OH⁸⁺ at a bond length of 0.4, lowest π state: a lower bound from the local energy, built term by term

An electron moves around two fixed nuclei on the z axis: A, of charge 8, at z = −0.2, and B, of charge 1, at z = 0.2. Its distances are a from A and b from B. E is the lowest level with angular momentum 1 about the z axis. In atomic units, without the constant Coulomb energy between A and B,
  H = −∇²/2 + V, with V = −8/a − 1/b.
A large variational calculation gives E ≈ −9.62596 (computed), and the continuum for this symmetry starts at 0. The task is to prove a lower bound without a basis set.

Use the prolate spheroidal coordinates λ = 5(a + b)/2 and μ = 5(a − b)/2, and let p = λ² − μ², so that λ ≥ 1, −1 ≤ μ ≤ 1 and V = 35μ/p − 45λ/p. The lowest state is unique and has no nodes beyond those that its symmetry forces, so it is χ times a function of λ and μ, where χ = x + iy. As ∇²χ = 0, ∇²(χf) = χΔf, where Δf = ∇²f + 2∇χ·∇f/χ. Then
  |∇λ|² = 25(λ² − 1)/p, |∇μ|² = 25(1 − μ²)/p, ∇λ·∇μ = 0, Δλ = 100λ/p, Δμ = −100μ/p.

The local energy of φ = χ exp(−S) is
  W = Hφ/φ = V + ΔS/2 − |∇S|²/2.
For any state ψ of this form, integration by parts gives ⟨ψ|H − W|ψ⟩ = ∫|∇ψ − ψ∇φ/φ|²/2 ≥ 0, so E ≥ inf W (Barta's inequality). Here S must be finite inside the region. It may have cusps, but no kink across a surface, which would add a delta function to W. W is concave in the coefficients of S, so optimizing them is a convex problem with one constraint for each configuration, and only a few constraints are active. Adding a multiple of f to S changes W at the rate Δf/2 − ∇S·∇f. It can raise the best bound by at most its coefficient times the sum of these rates, weighted by the active constraints' Lagrange multipliers. Limits are for ε → 0⁺. Where W diverges, the constraint is that its leading coefficient is not negative, and the rates are those of that coefficient. The rates use the printed coefficients. Multipliers and optimized values are only computed. The multipliers add up to 1, apart from those where W diverges, and negligible ones are left out. “Proved” means that W ≥ the bound, with its denominators cleared, was verified rigorously for all configurations by Bernstein subdivision. Proved bounds are rounded down, and the gaps and their percentages come from the bounds and E as printed.

Start with S = αλ + βμ, for which
  W = −25α²(λ² − 1)/(2p) − 25β²(1 − μ²)/(2p) + 5(10α − 9)λ/p + 5(7 − 10β)μ/p.
With β = 0.7 and α = 0.9, E ≥ −10.13 is proved, which leaves a gap of 0.50 to the computed E.
At the optimum, the active constraints are:
  (1) λ = 6, μ = 1 (on the axis, 1.0 from B): W = −25α²/2 + 60α/7 − 10β/7 − 47/7, multiplier 1
  (2) λ = 1, μ = ε − 1 (at A): εW → 25α + 25β − 40, multiplier 0.31
  (3) λ = 1 + ε, μ = 1 (at B): εW → 25α − 25β − 5, multiplier 0.25
Constraint (1) lies on μ = 1, where
  W = −25α²/2 + 5(7 − 10β)/(λ² − 1) + 5(10α − 9)λ/(λ² − 1).

Each new term comes from a scan of simple ones, with constants sized from the variational wave function. Every candidate in turn is added, with all the coefficients roughly optimized, and one is picked by how much of the gap it closes, with a penalty for a long Δf. The other candidates shown are sampled afterwards, favouring those that gain, but leaving out any that beat it or nearly tie. Pairs of the candidates shown are tried too, though some may be skipped. A pair is kept only if it looks clearly better than those tried that include the term picked and have no tiny coefficient. The search also tries dropping a term that it added earlier, or changing any constant in it. These tries are reported only when they are adopted.

Round 1. About 30 candidates are tried for a term γf, including these:
  f = μ³, Δf = 150(μ − 3μ³)/p.
  f = λ/(10 + λ), Δf = (100λ/(10 + λ) + 50(1 − 3λ²)/(10 + λ)² + 50(λ³ − λ)/(10 + λ)³)/p.
  f = μ², Δf = 50(1 − 5μ²)/p.
  f = 1/(4 − μ), Δf = (50(1 − μ²)/(4 − μ)³ − 100μ/(4 − μ)²)/p.
  f = ln(4 − μ), Δf = (100μ/(4 − μ) − 25(1 − μ²)/(4 − μ)²)/p.
With all the coefficients optimized again:
  f | rates at (1), (2), (3) | weighted sum | best γ | bound
  μ³ | −4.3, 75, −75 | 0.2 | no gain (meaning under about 1% of what is left to gain)
  λ/(10 + λ) | −0.61, 2.1, 2.1 | 0.57 | no gain
  μ² | −2.9, −50, −50 | −31 | −0.029 | −9.700
  1/(4 − μ) | −0.16, 1, −2.8 | −0.55 | −1.9 | −9.684
  ln(4 − μ) | 0.48, −5, 8.3 | 1.0 | 0.83 | −9.677
Keep ln(4 − μ), so that S = αλ + βμ + γ ln(4 − μ).
With γ = 0.83, β = 0.92 and α = 0.865, E ≥ −9.679 is proved, which leaves a gap of 0.053.
At the optimum, the active constraints are:
  (1) λ = 2.68, μ = −0.63 (0.41 from A): multiplier 0.56
  (2) λ = 2.69, μ = 0.21 (0.50 from B): multiplier 0.44

Round 2. About 25 candidates are tried for a term δf, including these:
  f = μ⁴, Δf = 100(3μ² − 7μ⁴)/p.
  f = 1/λ², Δf = −50(3/λ⁴ + 1/λ²)/p.
  f = ln(1.3 + μ), Δf = (25(μ² − 1)/(1.3 + μ)² − 100μ/(1.3 + μ))/p.
  f = μ³.
  f = ln(1 + λ), Δf = (100λ/(1 + λ) − 25(λ² − 1)/(1 + λ)²)/p.
  f = λ/(3 + λ), Δf = (100λ/(3 + λ) + 50(1 − 3λ²)/(3 + λ)² + 50(λ³ − λ)/(3 + λ)³)/p.
  f = ln(30 + λ²), Δf = (50(5λ² − 1)/(30 + λ²) + 100(λ² − λ⁴)/(30 + λ²)²)/p.
With all the coefficients optimized again:
  f | rates at (1), (2) | weighted sum | best δ | bound
  μ⁴ | 2.3, 0.74 | 1.6 | no gain
  1/λ² | 1.3, 1.2 | 1.3 | 0.0091 | −9.666
  ln(1.3 + μ) | 2.0, −3.2 | −0.29 | no gain
  μ³ | −0.63, 1.6 | 0.35 | no gain
  ln(1 + λ) | −0.83, −0.81 | −0.82 | −0.057 | −9.631
  λ/(3 + λ) | −0.37, −0.36 | −0.37 | −0.13 | −9.629
  ln(30 + λ²) | 0.38, 0.35 | 0.37 | 0.13 | −9.633
Keep λ/(3 + λ), so that S = αλ + βμ + γ ln(4 − μ) + δλ/(3 + λ).
With δ = −0.135, γ = 0.822, β = 0.9175 and α = 0.875, E ≥ −9.6289 is proved, which leaves a gap of 0.0029.
At the optimum, the active constraints are:
  (1) λ = 6, μ = −0.7 (1.1 from A): multiplier 0.34
  (2) λ = 2.15, μ = 0.19 (0.39 from B): multiplier 0.33
  (3) λ = 2.14, μ = −0.65 (0.30 from A): multiplier 0.32
  (4) λ = 6, μ = 0 (in the midplane): multiplier 0.01

Round 3. About 18 candidates are tried for a term ηf, including these:
  f = ln(1.3 + μ).
  f = μ².
  f = λ/(1 + λ), Δf = 50/((1 + λ)(λ² − μ²)).
  f = ln(1.5 − μ), Δf = (100μ/(1.5 − μ) − 25(1 − μ²)/(1.5 − μ)²)/p.
With all the coefficients optimized again:
  f | rates at (1), (2), (3), (4) | weighted sum | best η | bound
  ln(1.3 + μ) | 0.700, −5.05, 3.96, −0.586 | −0.17 | no gain
  μ² | −0.65, 3.1, −3.3, 0.69 | −0.25 | −0.00048 | −9.62881
  λ/(1 + λ) | −0.34, 0.020, 0.038, −0.33 | −0.10 | −0.029 | −9.62692
  ln(1.5 − μ) | −0.364, 2.86, −2.82, 0.175 | −0.081 | −0.0037 | −9.62864
Keep λ/(1 + λ), so that S = αλ + βμ + γ ln(4 − μ) + δλ/(3 + λ) + ηλ/(1 + λ).
With η = −0.028, δ = −0.1047, γ = 0.822, β = 0.91748 and α = 0.87402, E ≥ −9.62697 is proved, which leaves a gap of 0.0010.

In all, S = 0.87402λ + 0.91748μ + 0.822 ln(4 − μ) − 0.1047λ/(3 + λ) − 0.028λ/(1 + λ)
gives E ≥ −9.62697. The gap is 0.20% of the first one, and 0.010% of the binding energy. Optimized, all the terms give −9.62692, and leaving out one that was added earlier would give:
  without ln(4 − μ): −10.12
  without λ/(3 + λ): −9.6383